Weighted clusters for the spin-1 bilinear-biquadratic model on the tetragonal lattice, J = (0.5, 1), b = −0.5

Spins 1 sit on the infinite tetragonal lattice (square layers in a simple stack). Its 3D cell has one site (A), and A(1,0,0) is A shifted by (1,0,0) cells. Each cell's three bonds form two symmetry classes:
class 1, J₁ = 0.5: A–A(1,0,0), A–A(0,1,0) (in a layer, making sheets)
class 2, J₂ = 1: A–A(0,0,1) (between layers, making chains)
H = Σ J [Sᵢ·Sⱼ + b (Sᵢ·Sⱼ)²] counts each bond once, with b = −0.5 and ħ = 1. Bound the ground-state energy per site, e.

Bounds are rounded outwards (lower ones down, upper ones up). Gaps and percentages come from the printed numbers.

Let c₁, c₂ be the means of ⟨S·S⟩ over each class and q₁, q₂ those of ⟨(S·S)²⟩ over each class. Then e = c₁ + c₂ − 0.5 q₁ − 0.5 q₂. One bond has S·S = −2, −1, 1 at total spin 0, 1, 2, with levels −2, −0.75, 0.25 in class 1; −4, −1.5, 0.5 in class 2. Term by term, e ≥ −2 × 2 − 4 = −8.0000.

Any state bounds e from above. These repeat a unit along the given cell vectors, perhaps with commuting or disjoint gates on top, so that interval arithmetic can evaluate them on the infinite lattice.
optimized unit | repeated by | e ≤
two unentangled spins | (1,1,0) (1,0,1) (0,1,1) | −4 + 10⁻⁶
one 10-site and one 6-site cluster | (2,2,0) (2,−1,1) (1,−1,−2) | −4.2246
one 10-site and one 4-site cluster joined by three 3-site and one 2-site gate | (2,−1,1) (1,2,−1) (1,−1,−2) | −4.2792

For Anderson's cluster bound, spread one cell's total couplings, 1 for c₁, 1 for c₂, −0.5 for q₁ and −0.5 for q₂, over the matching terms in a cluster, to make an operator W. Averaged over its symmetry copies, ⟨W⟩ = e in the ground state, so e ≥ λ for its lowest eigenvalue λ. The weights can be tuned, and other terms added with weights that cancel over equivalent places, since neither changes that average. These are six of 31 clusters tried with tuned weights, each the best trade-off of bound and simplicity in its size range, except V, picked as a weaker contrast:
I, A with three of its six neighbours: A, A(−1,0,0), A(0,0,1), A(0,0,−1)
II, A with four of its six neighbours: A, A(0,0,1), A(0,0,−1), A(0,1,0), A(0,−1,0)
III, A with its six neighbours: A, A(0,0,1), A(0,0,−1), A(1,0,0), A(−1,0,0), A(0,1,0), A(0,−1,0)
IV, A with five of its six neighbours and two further sites: A, A(−1,0,0), A(0,0,1), A(0,0,−1), A(0,1,0), A(0,−1,0), A(−1,0,1), A(−1,0,−1)
V, a hexagon with two of its 20 neighbours: A, A(1,0,0), A(1,1,0), A(1,1,1), A(0,1,1), A(0,0,1), A(0,1,0), A(1,0,1)
VI, A with its six neighbours and two further sites: A, A(0,0,1), A(0,0,−1), A(0,0,2), A(0,0,−2), A(1,0,0), A(−1,0,0), A(0,1,0), A(0,−1,0)

The table has certified lower bounds on e, with the number of free weights in brackets. The gap is from a row's best bound to the best trial state's energy, relative to 2.9459, that state's depth below the infinite-temperature energy −4/3.
cluster | sites | bonds by class | equal weights | tuned weights | added pair terms | added four-site terms | gap | seconds
I | 4 | 1+2 | −5.3710 | none free | none free | none free | 37% | <0.1
II | 5 | 2+2 | −4.8453 | none free | none free | none free | 19% | <0.1
III | 7 | 4+2 | −4.6375 | none free | none free | none free | 12% | 0.1
IV | 8 | 5+4 | −4.9275 | −4.6911 (6) | −4.6805 (12) | −4.6799 (23) | 14% | 4
V | 8 | 8+4 | −5.2388 | none free | none free | none free | 33% | 0.1
VI | 9 | 4+4 | −5.0019 | −4.6127 (2) | −4.6121 (4) | not run | 11% | 2
On VI, tuned weights close 54% of the gap from −5.0019 and added pair terms 0.083%. The 7 sites of III beat the 8 of V by 0.6013.

Number the sites of III from 1 to 7. Equal weights put 0.25 for c₁ on 1–4, 1–5, 1–6, 1–7; 0.5 for c₂ on 1–2, 1–3; −0.125 for q₁ on 1–4, 1–5, 1–6, 1–7; −0.25 for q₂ on 1–2, 1–3. For total Sᶻ = 3, 4, 5, 6, 7, W's lowest levels are −4.6374, −4.6374, −4.6374, −1.3828, 1.0000, and no other sector goes below the least of them. Interval Cholesky factorization proves W ≥ −4.6375, so e ≥ −4.6375.

The best lower bound is the table's entry for VI with added pair terms, whose certificate isn't printed. So −4.6121 ≤ e ≤ −4.2792, which is 0.2792 to 0.6121 below the unentangled state's −4. Diagonalizing 11 sites with periods (2,1,0) (1,−1,−2) (0,2,−1) gives an uncertified −3.7529, which the upper bound rules out for the infinite lattice.
uncertified mean | optimum of cluster VI | best trial state | difference × coefficient in e
c₁ | −1.0597 | −0.9154 | 0.1443
c₂ | −1.2755 | −1.2297 | 0.0458
q₁ | 2.1275 | 1.9331 | 0.0972
q₂ | 2.4261 | 2.3351 | 0.0455
The last column adds up to 0.3328, which differs from cluster VI's gap of 0.3329 owing to rounding.

Reusing cluster III, without added terms, at other values of b gives these bounds, beside its uncertified means:
b | e ≥ | c₁ | c₂ | q₁ | q₂
−1.1 | −7.4229 | −0.97 | −1.31 | 2.09 | 2.59
−0.9 | −6.4892 | −0.99 | −1.31 | 2.09 | 2.57
−0.7 | −5.5603 | −1.00 | −1.31 | 2.09 | 2.54
−0.3 | −3.7230 | −1.04 | −1.32 | 2.08 | 2.47
−0.1 | −2.8200 | −1.06 | −1.31 | 2.07 | 2.41
0.3 | −1.0695 | −1.07 | −1.27 | 2.03 | 2.21
Used as a trial state at another b, the original ground state has energy e + (q₁ + q₂)(b + 0.5), which can't be below that row's bound. Since e ≤ −4.2792, b = 0.3 gives q₁ + q₂ ≥ (−1.0695 + 4.2792)/0.8 ≥ 4.012 and b = −1.1 gives q₁ + q₂ ≤ (−7.4229 + 4.2792)/(−0.6) ≤ 5.240.